Bose–Hubbard model on the rock-salt lattice at filling 1/2

Each site of the infinite rock-salt lattice (simple cubic, with A and B sites alternating) holds any number of bosons, n = b†b. An A site (1/2 of all) has 6 neighbours, and a B site has 6 neighbours.
H = −Σ_⟨ij⟩ K_ij + Σ u_i, with K_ij = b_i†b_j + h.c. and u = 20n(n − 1), to which B sites add 40n.
Bound e, the lowest energy per site at mean density ⟨n⟩ = 1/2.

Bounds and percentage ranges are rounded outwards (lower ends down, upper ends up), and the tail's coefficients down. Gaps and other percentages come from the printed numbers.

Anderson's bound writes H as a sum of overlapping cluster Hamiltonians h, each at least its lowest level. Single bonds need no chemical potential here. Each h conserves N = Σ n, so small N can be diagonalized (levels at or near the minimum are rounded down, to certified floors). For the tail of large N, h is bounded by a sum of one-site floors, since ±K_ij ≤ n_i + n_j.
A bond, from A to B, has h = −K₁₂ + (1/6)u₁ + (1/6)u₂. On |0, 2⟩, |1, 1⟩, |2, 0⟩ it is [20, −√2, 0; −√2, 20/3, −√2; 0, −√2, 20/3]. For N = 0…2 the lowest levels are 0, −0.1468, 5.183. For whole n the floor is (10/3)n² − (13/3)n ≥ 5n − 6 on A and (10/3)n² + (7/3)n ≥ 5n on B, so h ≥ 5N − 6, which is at least 4 from N = 2 on. So e ≥ 3 × (−0.1468) ≥ −0.441.

For the star of bonds around a B site, let h be u − 0.62n at the centre, plus the mean of u − 0.62n − 6K over its 6 neighbours. For N = 0…7 the lowest levels are 0, −0.255, −0.461, −0.617, −0.723, −0.7775, −0.7781, 5.446. For whole n the floor is 20n² + 13.38n ≥ 6n on the centre and (10/3)n² − 4.4367n ≥ 6n − 7.5401 on each of 6 tips, so h ≥ 6N − 45.2406, which is at least 2.7594 from N = 8 on. The stars add up to H with u replaced by u − 0.62n, so e ≥ 0.31 + 1/2 × (−0.7781) ≥ −0.080.

Trial states bound e from above. The best Gutzwiller product of one-site states that was found has P(n = 1) > 0.999 with |⟨b⟩| < 0.01 on A, and P(n = 0) > 0.999 with |⟨b⟩| < 0.01 on B. From its unrounded amplitudes, on-site energy 0.000002 and hopping −0.000001 give e ≤ 0.001. Products of clusters of 2 sites, holding 1/6 of the bonds, give −0.012. Those of 4 sites, holding 1/3 of the bonds, give −0.025.

In the table, a cluster's bonds first have equal weights within a class, each with its share of its ends. Then each u, n and bond gets its own weight. The chemical potential is optimized for every entry. Sectors up to the listed N are certified one by one, on symmetric states, which hold the lowest level by Perron–Frobenius. A double star is a bond and every bond that touches it. Gaps from the reweighted bounds to −0.025 are relative to T = 0.0502, the size of the hopping energy in the cluster product.
clusters | sites | N ≤ | states in the largest sector | e ≥ (equal) | e ≥ (reweighted) | gap | seconds
bonds | 2 | 24 | 25 | −0.441 | −0.441 | 829% | 0.1
4-rings | 4 | 6 | 30 | −0.230 | −0.230 | 408% | 0.05
two 4-rings on one bond | 6, 6 | 8 | 671 | −0.192 | −0.156 | 261% | 1
stars | 7, 7 | 9 | 90 | −0.133 | −0.080 | 110% | 0.6
double stars | 12 | 15 | 24650 | −0.127 | −0.080 | 110% | 16

Once averaged over the lattice's symmetries, a state has the same ⟨n⟩, ⟨u⟩ and ⟨K⟩ throughout each class, and reweighting exploits that. The optimum of the equally weighted stars has these uncertified averages:
part | averages | its best share of the class's u or K
α: 1 A site of degree 6 | ⟨n⟩ = 0.99, ⟨u⟩ = 0.00 | <0.01
β: 6 B sites of degree 1 | ⟨n⟩ = 0.002, ⟨u⟩ = 0.08 | 0.08
6 bonds α–β | ⟨K⟩ = 0.09 | <0.01
γ: 1 B site of degree 6 | ⟨n⟩ = 0.01, ⟨u⟩ = 0.47 | 0.92
δ: 6 A sites of degree 1 | ⟨n⟩ = 1.00, ⟨u⟩ = 0.02 | 1.00
6 bonds γ–δ | ⟨K⟩ = 0.09 | 1.00
After reweighting, and leaving out any cluster whose bonds get almost no weight, ⟨u⟩ = 0.01 on A sites, ⟨u⟩ = 0.17 on B sites and ⟨K⟩ = 0.06 on bonds. Leaving the weights of n, of u or of the bonds unoptimized gives −0.080, −0.081 or −0.082. With all weights free, also making equivalent sites agree on every P(n) up to n = 4 adds nothing visible. Thus −0.080 ≤ e ≤ −0.025, and the Gutzwiller bound is too high by 51% to 162% of T.

With the hopping scaled by s, using reweighted stars (the Gutzwiller bound stays at 0.001):
s | e ≥
1/4 | −0.005
1/2 | −0.019
3/4 | −0.044
5/4 | −0.128
3/2 | −0.191
2 | −0.380
As e is concave in s, the true hopping energy at s = 1 is at least (−0.191 + 0.025)/0.5 = −0.332 and at most (−0.025 + 0.005)/0.75 < −0.026.